Low levels of a Coulomb-plus-square-root potential for strangeonium, bounded by tangent power laws

In the continuum in three dimensions, H = −2∇² + V(r), in GeV and GeV⁻¹, for two quarks of mass 0.5, with V(r) = −0.35/r + 0.7√r. A level (n,ℓ) has n radial nodes and angular momentum ℓ. Bound (0,0), (0,1), (1,0), (0,2), (1,1), (1,2), (0,4), (1,3) and (3,0), with errors relative to each level's kinetic energy.

Bounds are rounded outwards (lower ones down, upper ones up). Errors and gaps come from the printed numbers.

Here V′ = 0.35/r² + 0.35/√r is positive, and V″ = −0.7/r³ − 0.175/r^(3/2). If V is a convex function of h(r), each tangent c + a h lies below V and bounds every level from below, by min–max. Concavity gives upper bounds. Any contact radius t is valid. The tables round the best t, and give the tangent's a and c, the level in the potential a h, and the bound that results. Errors are measured from the middle of the node count's intervals, in the last table.

For h = −1/r, rV″ + 2V′ = 0.525/√r is positive, so V is convex in h. Then a = 0.35(1 + t^(3/2)) and c = 1.05√t. The Coulomb levels give E ≥ c − 0.125a²/N², with N = n + ℓ + 1. This is best where t³V′ = 0.35(t + t^(5/2)) equals 4N².
level | N | t | a | c | level of a h | lower | error
(0,0) | 1 | 2.4 | 1.65132 | 1.6267 | −0.3409 | 1.285 | 42%
(0,1) | 2 | 4.4 | 3.5803 | 2.2025 | −0.4006 | 1.801 | 25%
(1,0) | 2 | 4.4 | 3.5803 | 2.2025 | −0.4006 | 1.801 | 67%
(0,2) | 3 | 6.2 | 5.753 | 2.6145 | −0.4597 | 2.154 | 18%
(1,1) | 3 | 6.2 | 5.753 | 2.6145 | −0.4597 | 2.154 | 49%
(1,2) | 4 | 7.9 | 8.1216 | 2.9512 | −0.5153 | 2.435 | 39%
(0,4) | 5 | 9.5 | 10.598 | 3.2363 | −0.5616 | 2.674 | 11%
(1,3) | 5 | 9.5 | 10.598 | 3.2363 | −0.5616 | 2.674 | 32%
(3,0) | 4 | 7.9 | 8.1216 | 2.9512 | −0.5153 | 2.435 | 80%

For h = r², rV″ − V′ = −1.05/r² − 0.525/√r is negative, so V is concave in h. Then a = 0.175(1/t³ + 1/t^(3/2)) and c = 0.525(√t − 1/t). The oscillator gives E ≤ c + M√(2a), with M = 4n + 2ℓ + 3. This is best where t³V′ = 0.35(t + t^(5/2)) equals M².
level | M | t | a | c | level of a h | upper | error
(0,0) | 3 | 3.5 | 0.03081 | 0.8322 | 0.7447 | 1.577 | 36%
(0,1) | 5 | 5.3 | 0.01552 | 1.1096 | 0.8809 | 1.991 | 19%
(1,0) | 7 | 7.1 | 0.0097391 | 1.3250 | 0.9770 | 2.302 | 39%
(0,2) | 7 | 7.1 | 0.0097391 | 1.3250 | 0.9770 | 2.302 | 13%
(1,1) | 9 | 8.7 | 0.0070854 | 1.4882 | 1.0714 | 2.560 | 30%
(1,2) | 11 | 10.2 | 0.0055369 | 1.6252 | 1.1576 | 2.783 | 24%
(0,4) | 11 | 10.2 | 0.0055369 | 1.6252 | 1.1576 | 2.783 | 8.0%
(1,3) | 13 | 11.7 | 0.0044821 | 1.7509 | 1.2308 | 2.982 | 20%
(3,0) | 15 | 13.2 | 0.0037251 | 1.8676 | 1.2947 | 3.163 | 38%

For h = √r, rV″ + V′/2 = −0.525/r² is negative, so V is concave in h. Then a = 0.7/t^(3/2) + 0.7 and c = −1.05/t. By scaling, E ≤ c + 2ε(0.5a)^(4/5), where ε is a node-count bound for −∇² + √r.
level | ε | t | a | c | level of a h | upper | error
(0,0) | 1.8334 | 3.1 | 0.82825 | −0.3387 | 1.8113 | 1.473 | 8.1%
(0,1) | 2.3005 | 5 | 0.762610 | −0.210000 | 2.127503 | 1.9176 | 2.1%
(1,0) | 2.5507 | 6.2 | 0.74534 | −0.1694 | 2.3161 | 2.147 | 5.9%
(0,2) | 2.6576 | 6.7 | 0.740363 | −0.156716 | 2.400222 | 2.2436 | 0.91%
(1,1) | 2.8544 | 7.8 | 0.73213 | −0.1346 | 2.5550 | 2.421 | 2.6%
(1,2) | 3.1204 | 9.4 | 0.7242888 | −0.11170 | 2.76914 | 2.6575 | 1.4%
(0,4) | 3.2124 | 9.9 | 0.722472 | −0.10606 | 2.84507 | 2.7391 | 0.33%
(1,3) | 3.3576 | 10.9 | 0.719452 | −0.09633 | 2.96371 | 2.8674 | 0.85%
(3,0) | 3.4522 | 11.5 | 0.71795 | −0.0913 | 3.0421 | 2.951 | 3.4%

A validated node count gives the true levels. They are shown with the gap between the best bounds above, the uncertified kinetic energy and mean radius, and the local power 1 + rV″/V′ there:
level | E between | envelope gap | ⟨T⟩ | ⟨r⟩ | power
(0,0) | 1.4426 and 1.4427 | 50% | 0.377 | 3.19 | 0.28
(0,1) | 1.90876 and 1.90877 | 27% | 0.429 | 5.13 | 0.38
(1,0) | 2.1188 and 2.1189 | 73% | 0.475 | 6.51 | 0.41
(0,2) | 2.23922 and 2.23923 | 19% | 0.482 | 6.88 | 0.42
(1,1) | 2.4076 and 2.4077 | 52% | 0.516 | 8.18 | 0.44
(1,2) | 2.64988 and 2.64989 | 40% | 0.557 | 9.75 | 0.45
(0,4) | 2.73724 and 2.73725 | 11% | 0.570 | 10.1 | 0.45
(1,3) | 2.86235 and 2.86236 | 33% | 0.595 | 11.3 | 0.46
(3,0) | 2.9298 and 2.9299 | 84% | 0.617 | 12.2 | 0.47

Of the eight steps between these levels in order of energy, the envelopes prove (0,0) < (0,1), (1,0) < (0,2), (1,1) < (1,2) and (1,2) < (0,4). Convexity in −1/r itself (Baumgartner–Grosse–Martin) puts (1,0) above (0,1), (1,1) above (0,2) and (1,3) above (0,4), in fact by 0.21, 0.17 and 0.13. Concavity in r² puts (1,0) below (0,2) and (1,2) below (0,4), in fact by 0.12 and 0.087.